The critical coupling of a finite-range well in two dimensions

(a) A particle in two dimensions has H = p² − λv, with ħ = 1, v = 1 − r² for r < 1 and v = 0 beyond. Enclose the coupling λ₁ above which it has a negative level with angular momentum ℓ = 1.
(b) As in (a), with ℓ = 2.
(c) As in (a), with ℓ = 3.

Bounds are rounded outwards (lower ones down, upper ones up), and β is rounded up. Gaps and percentages come from the rounded numbers as printed.

(a) Writing ψ = re^(iθ)f(r) makes f a radial function in 4 dimensions, with ∇²f = f″ + 3f′/r and weight r³. At zero energy f ∝ 1/r² outside, so f′(1) = −2f(1). Let G invert f ↦ −∇²f; here Grⁿ = ((n + 4)/2 − rⁿ⁺²)/((n + 2)(n + 4)). Then 1/λ₁ is the top eigenvalue of the positive Birman–Schwinger operator K = Gv. The trace of K is (Gv)(0) = 1/4 − 1/8 = 1/8, so λ₁ ≥ 8.

For f > 0 and g = Kf, −∇²g = vf, so Barta's inequality and the Rayleigh quotient of g give inf f/g ≤ λ₁ ≤ ∫vfg/∫vg². Integrals use ∫rⁿ = 1/(n + 4) with the weight.

With f = 2 − r², vf = 2 − 3r² + r⁴ and g = (1/48)h, where h = 10 − 12r² + 6r⁴ − r⁶.
  (10 − 12r² + 6r⁴ − r⁶)(f/g − 48/5) = 336r²/5 − 288r⁴/5 + 48r⁶/5 = r²(1 − r²)(48 − 48r²/5) + 96r²/5 ≥ 0
  ∫vfh = 5 − 9 + 29/4 − 16/5 + 3/4 − 1/14 = 51/70
  ∫vh² = 25 − 170/3 + 63 − 214/5 + 56/3 − 36/7 + 13/16 − 1/18 = 14183/5040
So λ₁ ≥ 48/5 = 9.6 and λ₁ ≤ 48·(51/70)/(14183/5040) < 12.4273.

With f = 10 − 12r² + 6r⁴ − r⁶, vf = 10 − 22r² + 18r⁴ − 7r⁶ + r⁸ and g = (1/240)h, where h = 207 − 300r² + 220r⁴ − 90r⁶ + 21r⁸ − 2r¹⁰.
  (207 − 300r² + 220r⁴ − 90r⁶ + 21r⁸ − 2r¹⁰)(f/g − 347/30) = 57/10 + 590r² − 3314r⁴/3 + 801r⁶ − 2429r⁸/10 + 347r¹⁰/15 = r²(1 − r²)[(1 − r²)[(1 − r²)(347/2 − 347r²/15) + 2111/10] + 833/6] + 1997r²/30 + 57/10 ≥ 0
  ∫vfh = 1035/2 − 1259 + 6263/4 − 12589/10 + 2819/4 − 1971/7 + 159/2 − 91/6 + 7/4 − 1/11 = 251887/4620
  ∫vh² = 42849/4 − 55683/2 + 38160 − 35034 + 140177/6 − 11723 + 4473 − 11600/9 + 5461/20 − 885/22 + 11/3 − 2/13 = 6801988/6435
So λ₁ ≥ 347/30 > 11.5666 and λ₁ ≤ 240·(251887/4620)/(6801988/6435) < 12.3791.

By the trace, K's other eigenvalues are at most 1/8 − 11903479/147353895 ≤ 0.045 = β. This f has ∫vf² = 25 − 170/3 + 63 − 214/5 + 56/3 − 36/7 + 13/16 − 1/18 = 14183/5040, and Temple's inequality for K gives λ₁ ≥ (∫vfg − β∫vf²)/(∫vg² − β∫vfg) = (251887/1108800 − 0.045·(14183/5040))/(1700497/92664000 − 0.045·(251887/1108800)) > 12.3683.

So 12.3683 ≤ λ₁ ≤ 12.3791, a gap of 0.087% of λ₁ itself. Numerically (uncertified) λ₁ ≈ 12.37668. On the same scale the lower bounds 8.0000, 9.6000, 11.5666 and 12.3683 miss it by 35%, 22%, 6.5% and 0.068%, and the upper bounds 12.4273 and 12.3791 by 0.41% and 0.020%.

(b) Writing ψ = r²e^(2iθ)f(r) makes f a radial function in 6 dimensions, with ∇²f = f″ + 5f′/r and weight r⁵. At zero energy f ∝ 1/r⁴ outside, so f′(1) = −4f(1). Let G invert f ↦ −∇²f; here Grⁿ = ((n + 6)/4 − rⁿ⁺²)/((n + 2)(n + 6)). The trace of K is (Gv)(0) = 1/8 − 1/16 = 1/16, so λ₁ ≥ 16.

Integrals use ∫rⁿ = 1/(n + 6) with the weight.

With f = 3 − 2r², vf = 3 − 5r² + 2r⁴ and g = (1/480)h, where h = 70 − 120r² + 75r⁴ − 16r⁶.
  (70 − 120r² + 75r⁴ − 16r⁶)(f/g − 41/2) = 5 + 1500r² − 3075r⁴/2 + 328r⁶ = r²(1 − r²)(2419/2 − 328r²) + 581r²/2 + 5 ≥ 0
  ∫vfh = 35 − 355/4 + 193/2 − 221/4 + 115/7 − 2 = 27/14
  ∫vh² = 2450/3 − 5425/2 + 4170 − 11285/3 + 29705/14 − 11865/16 + 1328/9 − 64/5 = 138493/5040
So λ₁ ≥ 41/2 = 20.5 and λ₁ ≤ 480·(27/14)/(138493/5040) < 33.7.

So 20.5 ≤ λ₁ ≤ 33.7, a gap of 40% of λ₁ itself. Numerically (uncertified) λ₁ ≈ 32.99. On the same scale the lower bounds 16.0 and 20.5 miss it by 52% and 38%, and the upper by 2.2%.

(c) Writing ψ = r³e^(3iθ)f(r) makes f a radial function in 8 dimensions, with ∇²f = f″ + 7f′/r and weight r⁷. At zero energy f ∝ 1/r⁶ outside, so f′(1) = −6f(1). Let G invert f ↦ −∇²f; here Grⁿ = ((n + 8)/6 − rⁿ⁺²)/((n + 2)(n + 8)). The trace of K is (Gv)(0) = 1/12 − 1/24 = 1/24, so λ₁ ≥ 24.

Integrals use ∫rⁿ = 1/(n + 8) with the weight.

With f = 4 − 3r², vf = 4 − 7r² + 3r⁴ and g = (1/120)h, where h = 15 − 30r² + 21r⁴ − 5r⁶.
  (15 − 30r² + 21r⁴ − 5r⁶)(f/g − 32) = 600r² − 672r⁴ + 160r⁶ = r²(1 − r²)(512 − 160r²) + 88r² ≥ 0
  ∫vfh = 15/2 − 45/2 + 113/4 − 257/14 + 49/8 − 5/6 = 31/168
  ∫vh² = 225/8 − 225/2 + 405/2 − 210 + 2151/16 − 317/6 + 47/4 − 25/22 = 181/528
So λ₁ ≥ 32 and λ₁ ≤ 120·(31/168)/(181/528) = 81840/1267 < 64.60.

With f = 15 − 30r² + 21r⁴ − 5r⁶, vf = 15 − 45r² + 51r⁴ − 26r⁶ + 5r⁸ and g = (1/672)h, where h = 224 − 630r² + 756r⁴ − 476r⁶ + 156r⁸ − 21r¹⁰.
  (224 − 630r² + 756r⁴ − 476r⁶ + 156r⁸ − 21r¹⁰)(f/g − 45) = 8190r² − 19908r⁴ + 18060r⁶ − 7020r⁸ + 945r¹⁰ = r²(1 − r²)[(1 − r²)[(1 − r²)(4185 − 945r²) + 2670] + 1068] + 267r² ≥ 0
  ∫vfh = 420 − 1953 + 8519/2 − 5651 + 9977/2 − 18139/6 + 25057/20 − 7507/22 + 221/4 − 105/26 = 7867/2145
  ∫vh² = 6272 − 166208/5 + 84819 − 135814 + 150437 − 361144/3 + 353647/5 − 334586/11 + 9358 − 25440/13 + 999/4 − 147/10 = 340493/8580
So λ₁ ≥ 45 and λ₁ ≤ 672·(7867/2145)/(340493/8580) < 62.11.

So 45.00 ≤ λ₁ ≤ 62.11, a gap of 28% of λ₁ itself. Numerically (uncertified) λ₁ ≈ 61.585. On the same scale the lower bounds 24.00, 32.00 and 45.00 miss it by 61%, 48% and 27%, and the upper bounds 64.60 and 62.11 by 4.9% and 0.85%.